Josephson array at offset charge 1/3 on the triangular bilayer: moment bootstrap

On the infinite triangular bilayer (one layer directly above the other), each site has a phase θ and an integer charge n = −i∂/∂θ. A site has 6 in-plane bonds and 1 interlayer bond. With ν = n − 1/3 and θ_ij = θ_i − θ_j,
H = ½ Σ ν_i² − 0.05 Σ_in-plane cos θ_ij − 0.05 Σ_interlayer cos θ_ij.
Bound the ground-state energy per site, e.

Bounds and proved ranges are rounded outwards (lower ends down, upper ends up). Gaps come from the rounded bounds.

A first lower bound is an uncertainty relation. Let C + iS = 0.05 Σ_in-plane exp i(θ − θ_j) + 0.05 exp i(θ − θ_interlayer) around a site, so that C² + S² ≤ 0.1225. For A = ν − i(0.8)S, A†A ≥ 0 reads ν² ≥ 0.8C − 0.64S². A site's energy is at least ½ν² − ½C ≥ 0.32C² − 0.1C − 0.0392, so e ≥ −0.048. Using instead ν² ≥ 1/9 and C ≤ 0.35 gives −43/360.

Trial states give the upper bounds 0.05262 from a mean-field product with ⟨n⟩ = 0.10 and |⟨exp iθ⟩| = 0.38; 0.05147 from a product of clusters of 4 sites. A pair gas starts from n = 0 everywhere, with energy 0.0555556. Exciting a bond to the normalized first-order correction to its two sites costs Δ = 1, with matrix element τ = 0.0353553 on in-plane and interlayer bonds. Let ψ be the square root of a distribution that excites disjoint bonds with weight y² each, y = 0.035. As ψ ≥ 0 and no off-diagonal element of H is positive, other hops can be dropped, and a bond that is excited with probability w adds at most w(Δ − 2τ/y). The monomer–dimer recursion gives w ≥ 0.00120585 and 0.00120586. With 3 and 1/2 bonds per site that adds at most −0.0043061, so e ≤ 0.05125.

The bootstrap works with the moments of a large periodic lattice's ground state, which stays a ground state when averaged over the space group, complex conjugation and the global phase. Let 1 be a neighbour of site 0 across an in-plane bond and 2 be a neighbour across an interlayer bond, with a prime for another such neighbour, and average over the choices. Products are Weyl-ordered. Then
e = ½⟨ν²⟩ − 0.15⟨cos(θ₀ − θ₁)⟩ − 0.025⟨cos(θ₀ − θ₂)⟩.
Minimizing this under constraints that the ground state obeys gives a lower bound. For any operators O, the matrix ⟨O†O′⟩ is positive (positivity), and ⟨[H, O]⟩ = 0 (stationarity). As no O can lower the energy, the matrix G(O, O′) = ½⟨O†[H, O′] + O′†[H, O]⟩ is positive too (stability). For example,
⟨[H, ν₀ exp i(θ₀ − θ₁)]⟩ = −0.025 − (1/8)⟨cos(θ₁ − θ₁′)⟩ − 0.025⟨cos(θ₁ − θ₂)⟩ − ⟨ν₀ν₁ cos(θ₀ − θ₁)⟩ + ⟨ν₀² cos(θ₀ − θ₁)⟩ + 0.025⟨cos(2θ₀ − 2θ₁)⟩ + (1/8)⟨cos(2θ₀ − θ₁ − θ₁′)⟩ + 0.025⟨cos(2θ₀ − θ₁ − θ₂)⟩ = 0
⟨[H, ν₀ exp i(θ₀ − θ₂)]⟩ = −0.025 − 0.15⟨cos(θ₁ − θ₂)⟩ − ⟨ν₀ν₂ cos(θ₀ − θ₂)⟩ + ⟨ν₀² cos(θ₀ − θ₂)⟩ + 0.025⟨cos(2θ₀ − 2θ₂)⟩ + 0.15⟨cos(2θ₀ − θ₁ − θ₂)⟩ = 0
G(exp(iθ), exp(iθ)) = 1/2 + ⟨ν⟩
G(exp(−iθ), exp(−iθ)) = 1/2 − ⟨ν⟩
G(exp i(θ₀ − θ₁), exp i(θ₀ − θ₁)) = 1

The first rung is positivity for the operators 1, ν₀, and ν_j and exp ±iθ_0j for the 7 neighbours j of site 0. Later rungs add stationarity and stability, which grow with the moments in use, and these groups of operators (not counting any that the first rung has):
phases (26 operators): exp iθ within two steps
two-step (78 operators): exp iθ_ik for two-step paths ijk that contain site 0
doubles (14 operators): exp 2iθ_ij on bonds at site 0
kicks (88 operators): exp iθ_i times 1, ν_i, ν_j or exp iθ_ij, and adjoints, on the same bonds
currents (28 operators): ν_i exp ±iθ_ij there
integers: ⟨O†N(N − 1)O′⟩ is positive for phase factors O, as N = n₀ or n₀ + n_j is a whole number
Each dual certificate is checked in interval arithmetic. Its residual is controlled by a priori bounds from ⟨ν²⟩ ≤ 0.47, which holds because e is at most the energy of n = 0.

Each row keeps the earlier constraints. Where there was a choice, the first column shows the gap that each candidate would leave, and the best was taken. Gaps to 0.05125 are relative to the best trial state's gain over the state n = 0, which is 1/18 − 0.05125 ≈ 0.00431.
gap if added | added | moments | largest matrix | e ≥ | gap | seconds (other candidates excluded)
– | first rung | 25 | 23 | −0.02686 | 1812% | 0.01
phases 1812%, two-step 1569%, doubles 1623%, kicks 1381%, currents 1383%, integers 935%, stationarity 1812%, stability 1812% | integers | 167 | 23 | 0.01096 | 935% | 0.06
phases 870%, two-step 684%, doubles 785%, kicks 300%, currents 295%, stationarity 776%, stability 935% | currents | 178 | 51 | 0.03854 | 295% | 0.1
phases 273%, two-step 211%, doubles 291%, kicks 273%, stationarity 283%, stability 295% | two-step | 1148 | 129 | 0.04217 | 211% | 3
phases 211%, doubles 209%, kicks 211%, stationarity 204%, stability 211% | stationarity | 1148 | 129 | 0.04246 | 204% | 4
phases 204%, doubles 194%, kicks 200%, stability 204% | doubles | 1213 | 143 | 0.04288 | 194% | 3
phases 194%, kicks 194%, stability 194% | phases | 1213 | 143 | 0.04288 | 194% | 3
kicks 194%, stability 194% | kicks | 1213 | 143 | 0.04288 | 194% | 3
– | stability | 1337 | 143 | 0.04288 | 194% | 4
The last rung has 54 stationarity equations. Its gap is 1328% without integers, 245% without currents, 240% without two-step, 209% without stationarity, 200% without doubles and still 194% without any one of phases, kicks or stability.

Some optimal moments of the first and last rungs follow. They are uncertified, and quantities at an optimum use their unrounded values. Extremizing a moment on the last rung, with the energy held below the best trial state's, proves a range for it. A dash marks a first-rung moment that isn't in e.
moment | first rung | last rung | proved range
⟨ν⟩ | – | −0.20 | −0.34 to −0.02
⟨ν²⟩ | 0.05 | 0.17 | 0.11 to 0.25
⟨cos(θ₀ − θ₁)⟩ | 0.29 | 0.25 | 0.04 to 0.41
⟨cos(θ₀ − θ₂)⟩ | 0.32 | 0.25 | −0.11 to 0.44
⟨ν₀ν₁⟩ | – | 0.03 | −0.07 to 0.12
⟨cos(2θ₀ − 2θ₁)⟩ | – | 0.003 | −0.06 to 0.07
The bounds leave open whether the mean charge ⟨n⟩ = ⟨ν⟩ + 1/3 is exactly 0. In all, 0.04288 ≤ e ≤ 0.05125.

With integers, currents, two-step, stationarity and doubles added, at other Josephson couplings:
factor | e ≥ | trial state's e | ⟨ν⟩
1/4 | 0.055266 | 0.055283 | −0.33339 to −0.33311
1/2 | 0.05428 | 0.05447 | −0.3338 to −0.3279
2 | −0.025 | −0.002 | −0.29 to 0.18
4 | −0.211 | −0.172 | −0.30 to 0.28